Ground-state bootstrap of a Kerr oscillator with three- and four-photon driving

A bosonic mode a has, with no cut-off on the number of quanta,
  H = a†²a² − a†a − 0.5(a†³ + a³) − 0.1(a†⁴ + a⁴).
Bound its lowest eigenvalue E₀ on both sides.

Bounds, including derived ones, are rounded outwards (lower ones down, upper ones up). Widths and growth factors come from the printed numbers, and keep two significant digits.

Means are taken in a ground state, averaged over complex conjugation, so they are real. The equation of motion is
  [a, H] = −0.4a†³ + 2a†a² − 1.5a†² − a
For y(m, n) = ⟨a†ᵐaⁿ⟩, stationarity is the recursion
  0.4n y(m + 3, n − 1) + 2(m − n) y(m + 1, n + 1) − 0.4m y(m − 1, n + 3) + 1.5n y(m + 2, n − 1) − 1.5m y(m − 1, n + 2) + 0.6n(n − 1) y(m + 2, n − 2) + (m − n)(m + n − 2) y(m, n) − 0.6m(m − 1) y(m − 2, n + 2) + 1.5n(n − 1) y(m + 1, n − 2) − 1.5m(m − 1) y(m − 2, n + 1) + 0.4n(n − 2)(n − 1) y(m + 1, n − 3) − 0.4m(m − 2)(m − 1) y(m − 3, n + 1) + 0.5n(n − 2)(n − 1) y(m, n − 3) − 0.5m(m − 2)(m − 1) y(m − 3, n) + 0.1n(n − 3)(n − 2)(n − 1) y(m, n − 4) − 0.1m(m − 3)(m − 2)(m − 1) y(m − 4, n) = 0
Some of its first cases, as ⟨[O, H]⟩ = 0, are
  O = a: −0.4⟨a³⟩ + 2⟨a†a²⟩ − 1.5⟨a²⟩ − ⟨a⟩ = 0
  O = a²: 3.2⟨a†a³⟩ − 3⟨a†a²⟩ − 1.2⟨a²⟩ − 3⟨a⟩ = 0
  O = a†a²: 0.4⟨a⁵⟩ − 0.8⟨a†a⁴⟩ + 2⟨a†²a³⟩ + 1.5⟨a⁴⟩ − 3⟨a†a³⟩ − 1.2⟨a³⟩ + ⟨a†a²⟩ − 3⟨a²⟩ = 0
  O = a³: 6⟨a†a⁴⟩ − 1.2⟨a†²a³⟩ − 4.5⟨a†²a²⟩ + 3⟨a³⟩ − 3.6⟨a†a²⟩ − 9⟨a†a⟩ − 2.4⟨a⟩ − 3 = 0
No operator lowers the ground energy, so ⟨O†[H, O]⟩ ≥ 0:
  O = a: 0.4⟨a⁴⟩ − 2⟨a†²a²⟩ + 1.5⟨a³⟩ + ⟨a†a⟩ ≥ 0
  O = a†: −0.4⟨a⁴⟩ + 2⟨a†²a²⟩ − 1.5⟨a³⟩ + 3⟨a†a⟩ − 1 ≥ 0
  O = a†a: 1.6⟨a⁴⟩ + 4.5⟨a³⟩ ≥ 0
  O = a²: 0.8⟨a†a⁵⟩ − 4⟨a†³a³⟩ + 3⟨a†a⁴⟩ + 1.2⟨a⁴⟩ + 3⟨a³⟩ ≥ 0
  O = a†²: −0.8⟨a†a⁵⟩ + 4⟨a†³a³⟩ − 3⟨a†a⁴⟩ − 2.8⟨a⁴⟩ + 24⟨a†²a²⟩ − 9⟨a³⟩ + 24⟨a†a⟩ ≥ 0

For a short certificate, H equals −3.1 + v†Gv, where the positive pivots of G's Gaussian elimination show that it is a sum of squares:
  v = (a², a†a, a†², a, a†, 1), G = [0.5649, 0.0738, −0.1, −0.0869, −0.498, −0.091; 0.0738, 0.407, −0.0738, 0.0888, −0.094, −1.01; −0.1, −0.0738, 0.0281, −0.002, 0.0921, 0.169; −0.0869, 0.0888, −0.002, 0.0546, 0.0696, −0.241; −0.498, −0.094, 0.0921, 0.0696, 0.446, 0.1508; −0.091, −1.01, 0.169, −0.241, 0.1508, 2.5978], pivots ≈ 0.56, 0.40, 0.0011, 0.012, 0.0046, 0.074
So E₀ ≥ −3.1.

By themselves, squares O†O with O above degree 2 add nothing, since their leading terms can't cancel. They count in the rows that impose both ⟨O†O⟩ ≥ 0 and ⟨O†[H, O]⟩ ≥ 0. The table has the least and greatest ⟨H⟩ that the constraints allow, for all O up to a degree, from exactly checked semidefinite duals. The width between them is relative to 0.532, the best upper bound's gain over the best coherent state, whose energy is about −1.631.

constraints | free moments | lower | upper | width | seconds
squares only | 8 | −2.973 | none | — | 0.009
both, degree 2 | 9 | −2.973 | −0.360 | 4.9 | 0.02
both, degree 3 | 12 | −2.298 | −0.714 | 3.0 | 0.03
both, degree 4 | 15 | −2.1626248 | −1.714 | 0.84 | 0.05
both, degree 5 | 18 | −2.162619533 | −2.16261938 | 2.9×10⁻⁷ | 0.1

A trial state with 70 oscillator states gives E₀ ≤ −2.162619532. With constraints left out at degree 4, each bound's distance from the opposite end of the best interval, [−2.162619533, −2.162619532], grows by the factor in brackets:

restriction | lower | upper
O above degree 2 only annihilates | −2.781 (×1.2×10⁵) | −0.380 (×4.0)
O above degree 2 has at most one creation operator | −2.542 (×72000) | −0.411 (×3.9)
⟨O†[H, O]⟩ ≥ 0 only to degree 3, stationarity kept | −2.162671 (×9.8) | −1.604 (×1.2)
⟨O†O⟩ only to degree 3 | −2.295 (×25000) | −0.928 (×2.8)

With ⟨H⟩ at most the trial state's energy, the constraints bound other means, beside uncertified values.

mean of | certified at degree 4 | an optimum with squares only
a†a | [1.76091, 1.76096] | 2.47
a†²a² | [3.35507, 3.35520] | 3.96
a† + a | [2.14186, 2.14192] | 1.15
a†² + a² | [2.79578, 2.79587] | 1.06

The best coherent state, rounded to a = 1.4, gives E₀ ≤ −1.630. The ratio ⟨a†²a²⟩/⟨a†a⟩² is in [1.0819, 1.0821], so the quanta are bunched.